Ground-state bootstrap of a Kerr oscillator with two- and three-photon driving

A bosonic mode a has, with no cut-off on the number of quanta,
  H = a†²a² − 2a†a − 3(a†² + a²) − 0.5(a†³ + a³).
Bound its lowest eigenvalue E₀ on both sides.

Bounds, including derived ones, are rounded outwards (lower ones down, upper ones up). Widths and growth factors come from the printed numbers, and keep two significant digits.

Means are taken in a ground state, averaged over complex conjugation, so they are real. The equation of motion is
  [a, H] = 2a†a² − 1.5a†² − 6a† − 2a
For y(m, n) = ⟨a†ᵐaⁿ⟩, stationarity is the recursion
  2(m − n) y(m + 1, n + 1) + 1.5n y(m + 2, n − 1) − 1.5m y(m − 1, n + 2) + 6n y(m + 1, n − 1) + (m − n)(m + n − 3) y(m, n) − 6m y(m − 1, n + 1) + 1.5n(n − 1) y(m + 1, n − 2) − 1.5m(m − 1) y(m − 2, n + 1) + 3n(n − 1) y(m, n − 2) − 3m(m − 1) y(m − 2, n) + 0.5n(n − 2)(n − 1) y(m, n − 3) − 0.5m(m − 2)(m − 1) y(m − 3, n) = 0
Some of its first cases, as ⟨[O, H]⟩ = 0, are
  O = a: 2⟨a†a²⟩ − 1.5⟨a²⟩ − 8⟨a⟩ = 0
  O = a²: 4⟨a†a³⟩ − 3⟨a†a²⟩ − 2⟨a²⟩ − 12⟨a†a⟩ − 3⟨a⟩ − 6 = 0
  O = a†a²: 2⟨a†²a³⟩ + 1.5⟨a⁴⟩ − 3⟨a†a³⟩ + 6⟨a³⟩ − 12⟨a†a²⟩ − 3⟨a²⟩ − 6⟨a⟩ = 0
  O = a³: 6⟨a†a⁴⟩ − 4.5⟨a†²a²⟩ − 18⟨a†a²⟩ − 9⟨a†a⟩ − 18⟨a⟩ − 3 = 0
No operator lowers the ground energy, so ⟨O†[H, O]⟩ ≥ 0:
  O = a: −2⟨a†²a²⟩ + 1.5⟨a³⟩ + 6⟨a²⟩ + 2⟨a†a⟩ ≥ 0
  O = a†: 2⟨a†²a²⟩ − 1.5⟨a³⟩ − 6⟨a²⟩ + 2⟨a†a⟩ − 2 ≥ 0
  O = a†a: 4.5⟨a³⟩ + 12⟨a²⟩ ≥ 0
  O = a²: −4⟨a†³a³⟩ + 3⟨a†a⁴⟩ + 12⟨a†a³⟩ + 2⟨a†²a²⟩ + 3⟨a³⟩ + 6⟨a²⟩ ≥ 0
  O = a†²: 4⟨a†³a³⟩ − 3⟨a†a⁴⟩ − 12⟨a†a³⟩ + 22⟨a†²a²⟩ − 9⟨a³⟩ − 30⟨a²⟩ + 16⟨a†a⟩ − 4 ≥ 0

By themselves, squares O†O with O above degree 2 add nothing, since their leading terms can't cancel. They count in the rows that impose both ⟨O†O⟩ ≥ 0 and ⟨O†[H, O]⟩ ≥ 0. The table has the least and greatest ⟨H⟩ that the constraints allow, for all O up to a degree, from exactly checked semidefinite duals. The width between them is relative to 0.0420, the best upper bound's gain over the best coherent state, whose energy is about −26.7283.

constraints | free moments | lower | upper | width | seconds
squares only | 8 | −26.7768 | none | — | 0.01
both, degree 2 | 8 | −26.77070 | −6.0928 | 490 | 0.02
both, degree 3 | 11 | −26.770337513 | −10.4513 | 390 | 0.04
both, degree 4 | 14 | −26.7703374910 | −10.4850 | 390 | 0.07
both, degree 5 | 17 | −26.7703374910 | −26.7703364 | 2.6×10⁻⁵ | 0.2
both, degree 6 | 20 | −26.7703374910 | −26.7703374909 | 2.4×10⁻⁹ | 0.4

A trial state with 70 oscillator states gives E₀ ≤ −26.7703374909. With constraints left out at degree 5, and a looser tolerance that alone can cost up to 5×10⁻¹⁰, each bound's distance from the opposite end of the best interval, [−26.7703374910, −26.7703374909], grows by the factor in brackets:

restriction | lower | upper
O above degree 2 only annihilates | −26.770400 (×6.3×10⁵) | −10.4507 (×1.5×10⁷)
O above degree 2 has at most one creation operator | −26.7703374914 (×5.0) | −10.4690 (×1.5×10⁷)
⟨O†[H, O]⟩ ≥ 0 only to degree 4, stationarity kept | −26.7703374912 (×3.0) | −26.77017 (×150)
⟨O†O⟩ only to degree 4 | −26.7703374912 (×3.0) | −26.7340 (×33000)

With ⟨H⟩ at most the trial state's energy, the constraints bound other means, beside uncertified values.

mean of | certified at degree 5 | an optimum with squares only
a†a | [5.78096, 5.78097] | 5.78
a†²a² | [33.78455, 33.78456] | 33.78
a† + a | [4.80801, 4.80802] | 4.81
a†² + a² | [11.61707, 11.61708] | 11.61

The best coherent state, rounded to a = 2.4, gives E₀ ≤ −26.7264. The ratio ⟨a†²a²⟩/⟨a†a⟩² is in [1.0109, 1.0110], so the quanta are bunched. The variance of i(a† − a) is in [0.9448, 0.9449], below the vacuum's 1.